Effective mass along ∇z from the ground state's density, in an orthorhombic lattice with space group P2₁2₁2

In the infinite continuum, H = −∇² + (∇²√ρ)/√ρ has ground state √ρ, where

ρ = 1 − 0.25 C₁ − 0.15 C₂ − 0.5 C₃ − 0.25 C₄
C₁ = cos z
C₂ = cos x cos y
C₃ = cos y sin z
C₄ = sin x sin y sin z

The coordinates are the phases of the reciprocal basis vectors, in which ∇² = ∂x² + 0.75∂y² + 1.25∂z². For small k along ∇z the lowest band is φ|k|². Bound φ = m/m*, which is also a mean-field condensate's superfluid fraction at this density.

Bounds are rounded outwards (lower ones down, upper ones up). Percentages come from the printed numbers.

For periodic u, the state √ρ exp(iκ(z + u)) has energy κ²J, where J = ⟨ρ|∇(z + u)|²⟩ is a mean over the cell. The best u is exact to order κ², so φ = min J/1.25. Subdividing the cell proves 0.29 ≤ ρ ≤ 1.71, so φ ≥ 0.29. By Cauchy–Schwarz, any conserved current also gives a lower bound. A uniform one gives φ ≥ 1/⟨1/ρ⟩ ≥ 0.87, and straight streamlines (Leggett) the mean of each line's harmonic mean, φ ≥ 0.88. At fixed z, ρ averages to 1 − 0.25 cos z, so the best u(z) gives the harmonic mean of that, φ ≤ 0.969.

Any u has a residual r = ∇·ρ∇(z + u), and correcting it would lower J by exactly ⟨r (−∇·ρ∇)⁻¹ r⟩. Replacing ρ there by its extremes puts the minimum between J − R/0.29 and J − R/1.71, where R = ⟨r (−∇²)⁻¹ r⟩. These 16 waves are needed, with −∇²f = tf:

wave | t | mean square
f₁ = sin z | 1.25 | 1/2
f₂ = cos y cos z | 2 | 1/4
f₃ = sin x sin y cos z | 3 | 1/8
f₄ = cos y | 0.75 | 1/2
f₅ = sin x sin y | 1.75 | 1/4
f₆ = cos x cos z | 2.25 | 1/4
f₇ = cos x cos y sin z | 3 | 1/8
f₈ = sin 2z | 5 | 1/2
f₉ = cos x cos 2y cos z | 5.25 | 1/8
f₁₀ = cos y cos 2z | 5.75 | 1/4
f₁₁ = sin x sin y cos 2z | 6.75 | 1/8
f₁₂ = cos 2y sin 2z | 8 | 1/4
f₁₃ = sin 2x sin 2y cos z | 8.25 | 1/8
f₁₄ = cos 2x sin 2z | 9 | 1/4
f₁₅ = sin x sin 2y sin 2z | 9 | 1/8
f₁₆ = cos 2x cos 2y sin 2z | 12 | 1/8

∇z·∇C₁ = −1.25 f₁, ∇z·∇C₂ = 0, ∇z·∇C₃ = 1.25 f₂ and ∇z·∇C₄ = 1.25 f₃. So u = 0 has r = 0.3125 f₁ − 0.625 f₂ − 0.3125 f₃ and R = 0.3125²×(1/2)/1.25 + 0.625²×(1/4)/2 + 0.3125²×(1/8)/3 ≈ 0.09196, giving 0.746 ≤ φ ≤ 0.957, which gains nothing from below. Next vary u in f₁, f₂ and f₃.

−∇·(C₁∇f₁) = (5/4) f₈
−∇·(C₂∇f₁) = (5/4) f₇
−∇·(C₃∇f₁) = −(5/4) f₁₀
−∇·(C₄∇f₁) = −(5/4) f₁₁
−∇·(C₁∇f₂) = (3/8) f₄ + (13/8) f₁₀
−∇·(C₂∇f₂) = (5/8) f₆ + (11/8) f₉
−∇·(C₃∇f₂) = (5/8) f₈ + f₁₂
−∇·(C₄∇f₂) = f₁₅
−∇·(C₁∇f₃) = (7/8) f₅ + (17/8) f₁₁
−∇·(C₂∇f₃) = (19/16) f₁₃
−∇·(C₃∇f₃) = (5/4) f₁₅
−∇·(C₄∇f₃) = (5/16) f₈ − (1/2) f₁₂ − (9/16) f₁₄ + (3/4) f₁₆

With coefficients c₁, c₂ and c₃, J = 1.25 − 0.3125 c₁ + 0.3125 c₂ + 0.078125 c₃ + 0.625 c₁² + 0.5 c₂² + 0.375 c₃². Near its minimum, u = 0.25 f₁ − 0.31 f₂ − 0.1 f₃ has J ≈ 1.1581 and
r = −0.005 f₂ − 0.0125 f₃ − 0.0290625 f₄ − 0.021875 f₅ − 0.0290625 f₆ + 0.046875 f₇ − 0.0265625 f₈ − 0.0639375 f₉ − 0.2821875 f₁₀ − 0.13125 f₁₁ − 0.1425 f₁₂ − 0.0178125 f₁₃ + 0.0140625 f₁₄ − 0.14 f₁₅ − 0.01875 f₁₆.
Then R ≈ 0.00570 (its largest parts being 61% from f₁₀, 11% from f₁₂ and 9.9% from f₄), so 0.910 ≤ φ ≤ 0.924. The best u has the symmetry of ∇z·∇ρ, and all such waves up to a cutoff give:

symmetrized waves in u | J/1.25 ≤ | φ ≥ | φ ≤ | width/(1 − φ) | time
8 with t ≤ 3 | 0.926 | 0.911 | 0.924 | 16% | 1 ms
19 with t ≤ 6 | 0.9226 | 0.9180 | 0.9219 | 4.9% | 1 ms
42 with t ≤ 11.25 | 0.92128 | 0.92060 | 0.92116 | 0.71% | 5 ms
93 with t ≤ 19 | 0.921066 | 0.920967 | 0.921049 | 0.10% | 2 ms
205 with t ≤ 32.75 | 0.9210308 | 0.9210239 | 0.9210297 | 0.0073% | 11 ms
453 with t ≤ 55.75 | 0.92102823 | 0.92102799 | 0.92102819 | 0.00025% | 33 ms

So 1.08574309 ≤ m*/m ≤ 1.08574334. Second order in ρ − 1 gives 1 − 0.09196/1.25, which is provably too high, by about 6.8% of 1 − φ. Along ∇x, φ lies in [0.9937, 0.9938], so that direction is lighter. Along ∇y, φ lies in [0.9704, 0.9705], so that direction is lighter.

Changing the modulation gives:

ρ | second order | certified φ
1 − 0.125 C₁ − 0.075 C₂ − 0.25 C₃ − 0.125 C₄ | 0.9816 | [0.9813, 0.9814]
1 − 0.15 C₂ − 0.5 C₃ − 0.25 C₄ | 0.9577 | [0.9556, 0.9557]
1 − 0.25 C₁ − 0.5 C₃ − 0.25 C₄ | 0.9264 | [0.9214, 0.9215]
1 − 0.25 C₁ − 0.15 C₂ − 0.25 C₄ | 0.9655 | [0.9646, 0.9647]
1 − 0.25 C₁ − 0.15 C₂ − 0.5 C₃ | 0.9297 | [0.9249, 0.9250]